Kambe's coupling scheme for a Heisenberg magnet on a graph of five sites and six bonds

Site i has spin sᵢ and spin vector Sᵢ (ħ = 1). Find the lowest eigenvalue E₀, and the fields h at which the magnetization jumps when −hΣᵢ Sᵢᶻ is added, for
  (a) H = 2S₁·S₂ + 2S₁·S₃ + 2S₁·S₄ + 2S₁·S₅ + 3S₂·S₄ + 3S₃·S₄, with all spins 1/2
  (b) H = S₁·S₂ + S₁·S₃ + S₁·S₄ + S₁·S₅ + S₂·S₄ + S₃·S₄, with spin 1/2 on sites 1, 4 and 5; 3/2 on sites 2 and 3
  (c) H = 3S₁·S₂ + 3S₁·S₃ + 3S₁·S₄ + 3S₁·S₅ + 4S₂·S₄ + 4S₃·S₄, with all spins 1/2
  (d) H = 3S₁·S₂ + 3S₁·S₃ + 3S₁·S₄ + 3S₁·S₅ + S₂·S₄ + S₃·S₄, with all spins 1

(a) Let A = S₂ + S₃, B = A + S₄, C = B + S₅, S = S₁ + C. Then
  H = 3A·S₄ + 2S₁·C = −(3/2)A² + (3/2)B² − C² + S² − 15/8.
These squares commute, a group of spin p has the square p(p + 1), and only the triangle rule ties their spins. For each spin of each group, keep the least sum of the terms within it, with the spins of its two parts that reach it:
  For A, spin 0 gives 0; 1 gives −3
  For B, spin 1/2 from (1, 1/2) gives −3 + 9/8 = −15/8; 3/2 from (1, 1/2) gives −3 + 45/8 = 21/8
  For C, spin 0 from (1/2, 1/2) gives −15/8; 1 from (1/2, 1/2) gives −15/8 − 2 = −31/8; 2 from (3/2, 1/2) gives 21/8 − 6 = −27/8
  For S, spin 1/2 from (1/2, 1) gives −31/8 + 3/4 = −25/8; 3/2 from (1/2, 1) gives −31/8 + 15/4 = −1/8; 5/2 from (1/2, 2) gives −27/8 + 35/4 = 43/8

So E₀ = −25/8 − 15/8 = −5, at total spin 1/2. Minimizing each square separately would give −9, 80% too low. The slopes of the lower convex hull of the last line are the fields: the magnetization jumps to 3/2 at h = 3 and to 5/2 at h = 11/2.

(b) With the same groups,
  H = A·S₄ + S₁·C = −(1/2)A² + (1/2)B² − (1/2)C² + (1/2)S² − 3/4.
The least partial sums are
  For A, spin 0 gives 0; 1 gives −1; 2 gives −3; 3 gives −6
  For B, spin 1/2 from (1, 1/2) gives −1 + 3/8 = −5/8; 3/2 from (2, 1/2) gives −3 + 15/8 = −9/8; 5/2 from (3, 1/2) gives −6 + 35/8 = −13/8; 7/2 from (3, 1/2) gives −6 + 63/8 = 15/8
  For C, spin 0 from (1/2, 1/2) gives −5/8; 1 from (3/2, 1/2) gives −9/8 − 1 = −17/8; 2 from (5/2, 1/2) gives −13/8 − 3 = −37/8; 3 from (5/2, 1/2) gives −13/8 − 6 = −61/8; 4 from (7/2, 1/2) gives 15/8 − 10 = −65/8
  For S, spin 1/2 from (1/2, 1) gives −17/8 + 3/8 = −7/4; 3/2 from (1/2, 2) gives −37/8 + 15/8 = −11/4; 5/2 from (1/2, 3) gives −61/8 + 35/8 = −13/4; 7/2 from (1/2, 4) gives −65/8 + 63/8 = −1/4; 9/2 from (1/2, 4) gives −65/8 + 99/8 = 17/4

So E₀ = −13/4 − 3/4 = −4, at total spin 5/2. Minimizing each square separately would give −16, 300% too low. The magnetization jumps to 7/2 at h = 3 and to 9/2 at h = 9/2.

(c) With the same groups,
  H = 4A·S₄ + 3S₁·C = −2A² + 2B² − (3/2)C² + (3/2)S² − 21/8.
The least partial sums are
  For A, spin 0 gives 0; 1 gives −4
  For B, spin 1/2 from (1, 1/2) gives −4 + 3/2 = −5/2; 3/2 from (1, 1/2) gives −4 + 15/2 = 7/2
  For C, spin 0 from (1/2, 1/2) gives −5/2; 1 from (1/2, 1/2) gives −5/2 − 3 = −11/2; 2 from (3/2, 1/2) gives 7/2 − 9 = −11/2
  For S, spin 1/2 from (1/2, 1) gives −11/2 + 9/8 = −35/8; 3/2 from (1/2, 1) gives −11/2 + 45/8 = 1/8; 5/2 from (1/2, 2) gives −11/2 + 105/8 = 61/8

So E₀ = −35/8 − 21/8 = −7, at total spin 1/2. Minimizing each square separately would give −13, 86% too low. The magnetization jumps to 3/2 at h = 9/2 and to 5/2 at h = 15/2.

(d) With the same groups,
  H = A·S₄ + 3S₁·C = −(1/2)A² + (1/2)B² − (3/2)C² + (3/2)S² − 4.
The least partial sums are
  For A, spin 0 gives 0; 1 gives −1; 2 gives −3
  For B, spin 0 from (1, 1) gives −1; 1 from (2, 1) gives −3 + 1 = −2; 2 from (2, 1) gives −3 + 3 = 0; 3 from (2, 1) gives −3 + 6 = 3
  For C, spin 0 from (1, 1) gives −2; 1 from (1, 1) gives −2 − 3 = −5; 2 from (1, 1) gives −2 − 9 = −11; 3 from (2, 1) gives −18; 4 from (3, 1) gives 3 − 30 = −27
  For S, spin 0 from (1, 1) gives −5; 1 from (1, 2) gives −11 + 3 = −8; 2 from (1, 3) gives −18 + 9 = −9; 3 from (1, 4) gives −27 + 18 = −9; 4 from (1, 4) gives −27 + 30 = 3; 5 from (1, 4) gives −27 + 45 = 18

So E₀ = −9 − 4 = −13, at total spin 2 or 3. Minimizing each square separately would give −37, 185% too low. The magnetization jumps to 4 at h = 12 and to 5 at h = 15.